Certifying the spin gap of a Möbius ladder with 4 rungs in the Hubbard model

The eight sites have one orbital each, and the 12 bonds are 1–2–…–8, 1–5, 1–8, 2–6, 3–7 and 4–8. The Hamiltonian is H = −t Σ hᵢⱼ + U Σ nᵢ↑nᵢ↓, where hᵢⱼ = Σσ (c†ᵢσ cⱼσ + h.c.) hops along a bond. Here t = −1 and U = 2, so energies are in units of |t|.

For four electrons in this finite lattice model, E(S) is the lowest energy with total spin S. Which spin lies lowest, and by how much?

Bounds are rounded outwards (lower ones down, upper ones up). Gaps and percentages come from the rounded numbers.

The one-electron levels are −2.414 (twice), −1, 0.414 (twice), 1 (twice) and 3, so four free electrons close a shell below a gap of 1.414.

S | multiplets | free electrons | E(S) ≤ (numerical eigenvector)
0 | 336 | −9.66 | −8.863
1 | 378 | −8.24 | −7.654
2 | 70 | −5.41 | −5.414

The trial states suggest Δ = E(1) − E(0) ≈ 1.209, but a positive lower bound on Δ needs a lower bound on E(1) above −8.863. We minimize ⟨H⟩ over moments for which ⟨A†B⟩ is a positive semidefinite matrix, and verify the dual solution in interval arithmetic. The sector enters as ⟨A†Z⟩ = 0 for Z = Σnᵢ − 4 and the total Sᶻ − S and S⁺, which annihilate a multiplet's top state. Operators that lead to an impossible sector are set to annihilate the state. Moments are averaged over the 16 permutations of the sites that preserve H. Rung 0 draws A and B from 1, cᵢσ, nᵢ, nᵢ↑nᵢ↓, cᵢ↑cᵢ↓ and the spins Sᵢ, and each later rung adds a family, all together with adjoints, spin-rotated images and i ↔ j.

rung | added | moments | seconds | E(0) ≥ | E(1) ≥ | Δ ≥ | Δ ≤
0 | – | 26 and 43 | 0.1 | −9.657 | −8.243 | 0.620 | 2.003
1 | nᵢ↓cᵢ↑ on the 8 sites | 34 and 59 | 0.1 | −9.018 | −7.853 | 1.010 | 1.364
2 | Sᶻᵢcⱼ↑ + S⁻ᵢcⱼ↓ on the 12 bonds | 73 and 141 | 0.3 | −8.902 | −7.799 | 1.064 | 1.248
3 | Sᶻᵢcₖ↑ + S⁻ᵢcₖ↓ on the 16 pairs i, k two bonds apart | 154 and 329 | 1.1 | −8.876 | −7.764 | 1.099 | 1.222
4 | c†c and cc on all 28 pairs (the D, Q and G conditions) | 220 and 489 | 2.6 | −8.867 | −7.657 | 1.206 | 1.213

Rung 0 is the first to prove Δ > 0, and the last bracket is 0.58% as wide as the expected gap. For the other spins, a certified diagonalization gives E(2) ≥ −5.415. So the ground state is a singlet, and these bounds put every other spin at least 1.206 higher. Here the sectors are small enough for verified Cholesky factorizations of H − E. With the numerical eigenvectors they give −8.8632 ≤ E(0) ≤ −8.8631 and −7.6543 ≤ E(1) ≤ −7.6542, so 1.2088 ≤ Δ ≤ 1.2090. The differences of each rung's two lower bounds, 1.165, 1.103, 1.112 and 1.210 from rung 1 on, are only estimates. At rung 4, a rotation-invariant mixture with only ⟨S²⟩ ≥ 2 has 220 moments and gives E(1) ≥ −7.789, a loss of 0.132. Keeping Sᶻ = 1 but dropping the condition on S⁺ gives −7.657, with no loss at these digits.

Some uncertified moments at rung 4, beside the symmetry-averaged trial states', are:

moment | S = 0, optimum | S = 0, trial | S = 1, optimum | S = 1, trial
⟨Sᶻ₁⟩ | 0.000 | 0.000 | 0.125 | 0.125
⟨h₁₂⟩ | −0.698 | −0.699 | −0.765 | −0.766
⟨h₁₅⟩ | −0.972 | −0.973 | −0.495 | −0.494
electrons per orbital at −2.414 | 1.964 | 1.965 | 1.483 | 1.483
electrons per orbital at −1.000 | 0.033 | 0.031 | 0.984 | 0.985
electrons per orbital at 0.414 | 0.009 | 0.008 | 0.011 | 0.011
electrons per orbital at 1.000 | 0.010 | 0.010 | 0.012 | 0.012

For other values of U the first rungs give these lower bounds on Δ.

U | E(0) ≤ | E(1) ≤ | difference | rung 1 | rung 2 | rung 3 | rung 4
−8 | −18.664 | −13.789 | 4.875 | 3.539 | 3.801 | 4.133 | 4.838
−2 | −10.928 | −9.184 | 1.744 | 1.354 | 1.417 | 1.514 | 1.740
1 | −9.212 | −7.910 | 1.302 | 1.225 | 1.247 | 1.259 | 1.300
4 | −8.368 | −7.302 | 1.066 | 0.656 | 0.766 | 0.842 | 1.058
8 | −7.829 | −6.938 | 0.891 | 0.240 | 0.428 | 0.546 | 0.872
16 | −7.396 | −6.658 | 0.738 | −0.102 | 0.164 | 0.305 | 0.704